Anticommuting sets for the transverse-field Ising model on an infinite chain of linked triangles

Each site has a spin ½ with Pauli matrices X, Y, Z, and a string is a product of these. H is the sum of h over all shifts of the site numbers by multiples of 3. Enclose the ground-state energy per cell, e₀, for
  (a) h = Z₁Z₂ + Z₁Z₃ + Z₂Z₃ + Z₃Z₄ − X₁ − 2X₂ − X₃
  (b) h = −2Z₁Z₂ − 2Z₁Z₃ − Z₂Z₃ − 2Z₃Z₄ − 2X₁ − 4X₂ − 4X₃
  (c) h = −3Z₁Z₂ − 3Z₁Z₃ − 3Z₂Z₃ − 3Z₃Z₄ − 5X₁ − 5X₂ − 5X₃

Bounds are rounded outwards (lower ones down, upper ones up). Percentages come from the rounded numbers as printed.

(a) Giving each term its own lowest eigenvalue, e₀ ≥ −8. After averaging the state over shifts, a string and its shifts have the same mean. These terms anticommute:
  Z₁Z₂ with X₁, X₂
  Z₁Z₃ with X₁, X₃
  Z₂Z₃ with X₂, X₃
  Z₃Z₄ with X₃, X₄
A sum Σ aP of mutually anticommuting strings squares to Σ a², so it is at least −√(Σ a²). Splitting the terms into such groups,
  −X₁ + Z₁Z₂ ≥ −√(1 + 1) = −√2
  −2X₂ + Z₂Z₃ ≥ −√(4 + 1) = −√5
  −X₃ + Z₁Z₃ ≥ −√(1 + 1) = −√2
  Z₃Z₄ ≥ −1
and e₀ ≥ −1 − 2√2 − √5 ≥ −6.0645.

Putting a = ⟨P⟩ gives Σ⟨P⟩² ≤ 1 on any such set. These inequalities can be added with weights, even where the sets overlap. The weighted sets
  1 × {Z₁Z₂, X₂}
  1 × {Z₁Z₃, X₁}
  1 × {Z₂Z₃, X₂}
  1 × {Z₃Z₄, X₃}
add up to ⟨Z₁Z₂⟩² + ⟨Z₁Z₃⟩² + ⟨Z₂Z₃⟩² + ⟨Z₃Z₄⟩² + ⟨X₁⟩² + 2⟨X₂⟩² + ⟨X₃⟩² ≤ 4. By Cauchy–Schwarz, with each squared coupling divided by its coefficient in that sum,
  ⟨h⟩² ≤ 4·(1 + 1 + 1 + 1 + 1 + 4/2 + 1) = 32,
so e₀ ≥ −4√2 ≥ −5.6569.

For an upper bound, take the state (unnormalized, with Z = 1 on ↑), repeated every three sites:
  |↑↑↑⟩ + |↑↑↓⟩ + 2|↑↓↑⟩ + |↑↓↓⟩ + 5|↓↑↑⟩ + 2|↓↑↓⟩ + 5|↓↓↑⟩ + |↓↓↓⟩ on sites 1, 2 and 3, with ⟨X₁⟩ = ⟨X₃⟩ = 18/31, ⟨Z₁⟩ = −24/31, ⟨X₂⟩ = 30/31, ⟨Z₃⟩ = 24/31, ⟨Z₁Z₂⟩ = ⟨Z₂Z₃⟩ = −3/31, ⟨Z₁Z₃⟩ = −21/31
A term's mean is the product of its parts' means in the blocks. This gives ⟨h⟩ = −3/31 − 21/31 − 3/31 + (24/31)·(−24/31) − 18/31 − 2·(30/31) − 18/31 = −4389/961 ≤ −4.5671.

Hence −5.6569 ≤ e₀ ≤ −4.5671, a gap of 24% of the trial energy's depth below the spectrum's mean (at 0). A ring of 12 sites gives −4.682 (uncertified).

(b) Term by term, e₀ ≥ −17. Grouping the terms,
  −2X₁ − 2Z₁Z₃ ≥ −√(4 + 4) = −2√2
  −4X₂ − 2Z₁Z₂ ≥ −√(16 + 4) = −2√5
  −4X₃ − 2Z₃Z₄ ≥ −√(16 + 4) = −2√5
  −Z₂Z₃ ≥ −1
and e₀ ≥ −1 − 2√2 − 4√5 ≥ −12.7727.

The weighted sets
  1 × {Z₁Z₂, X₁}
  6 × {Z₁Z₂, X₂}
  4 × {Z₁Z₃, X₁}
  3 × {Z₁Z₃, X₃}
  4 × {Z₂Z₃, X₂}
  7 × {Z₃Z₄, X₃}
add up to 7⟨Z₁Z₂⟩² + 7⟨Z₁Z₃⟩² + 4⟨Z₂Z₃⟩² + 7⟨Z₃Z₄⟩² + 5⟨X₁⟩² + 10⟨X₂⟩² + 10⟨X₃⟩² ≤ 25. By Cauchy–Schwarz,
  ⟨h⟩² ≤ 25·(4/7 + 4/7 + 1/4 + 4/7 + 4/5 + 16/10 + 16/10) = 4175/28,
so e₀ ≥ −12.2110.

For an upper bound, take the state, repeated every three sites:
  2|↑↑↑⟩ + 2|↑↑↓⟩ + |↑↓↑⟩ + 2|↑↓↓⟩ + 2|↓↑↑⟩ + 4|↓↑↓⟩ + 3|↓↓↑⟩ + 7|↓↓↓⟩ on sites 1, 2 and 3, with ⟨X₁⟩ = 58/91, ⟨Z₁⟩ = −5/7, ⟨X₂⟩ = 80/91, ⟨X₃⟩ = 10/13, ⟨Z₃⟩ = −55/91, ⟨Z₁Z₂⟩ = 41/91, ⟨Z₁Z₃⟩ = 7/13, ⟨Z₂Z₃⟩ = 31/91
This gives ⟨h⟩ = −2·(41/91) − 2·(7/13) − 31/91 − 2·(−55/91)·(−5/7) − 2·(58/91) − 4·(80/91) − 4·(10/13) = −7039/637 ≤ −11.0502.

Hence −12.2110 ≤ e₀ ≤ −11.0502, a gap of 11% of the trial energy's depth below the spectrum's mean (at 0). A ring of 12 sites gives −11.292.

(c) Term by term, e₀ ≥ −27. Grouping the terms,
  −5X₁ − 3Z₁Z₂ ≥ −√(25 + 9) = −√34
  −5X₂ − 3Z₂Z₃ ≥ −√(25 + 9) = −√34
  −5X₃ − 3Z₁Z₃ ≥ −√(25 + 9) = −√34
  −3Z₃Z₄ ≥ −3
and e₀ ≥ −3 − 3√34 ≥ −20.4929.

The weighted sets
  2 × {Z₁Z₂, X₁}
  1 × {Z₁Z₂, X₂}
  2 × {Z₁Z₃, X₁}
  1 × {Z₁Z₃, X₃}
  3 × {Z₂Z₃, X₂}
  3 × {Z₃Z₄, X₃}
add up to 3⟨Z₁Z₂⟩² + 3⟨Z₁Z₃⟩² + 3⟨Z₂Z₃⟩² + 3⟨Z₃Z₄⟩² + 4⟨X₁⟩² + 4⟨X₂⟩² + 4⟨X₃⟩² ≤ 12. By Cauchy–Schwarz,
  ⟨h⟩² ≤ 12·(9/3 + 9/3 + 9/3 + 9/3 + 25/4 + 25/4 + 25/4) = 369,
so e₀ ≥ −3√41 ≥ −19.2094.

For an upper bound, take the state, repeated every three sites:
  6|↑↑↑⟩ + 2|↑↑↓⟩ + 2|↑↓↑⟩ + |↑↓↓⟩ + 2|↓↑↑⟩ + |↓↑↓⟩ + |↓↓↑⟩ + |↓↓↓⟩ on sites 1, 2 and 3, with ⟨X₁⟩ = ⟨X₂⟩ = ⟨X₃⟩ = 17/26, ⟨Z₁⟩ = ⟨Z₃⟩ = 19/26, ⟨Z₁Z₂⟩ = ⟨Z₁Z₃⟩ = ⟨Z₂Z₃⟩ = 8/13
This gives ⟨h⟩ = −3·(8/13) − 3·(8/13) − 3·(8/13) − 3·(19/26)·(19/26) − 5·(17/26) − 5·(17/26) − 5·(17/26) ≤ −16.9482.

Hence −19.2094 ≤ e₀ ≤ −16.9482, a gap of 13% of the trial energy's depth below the spectrum's mean (at 0). A ring of 12 sites gives −17.361.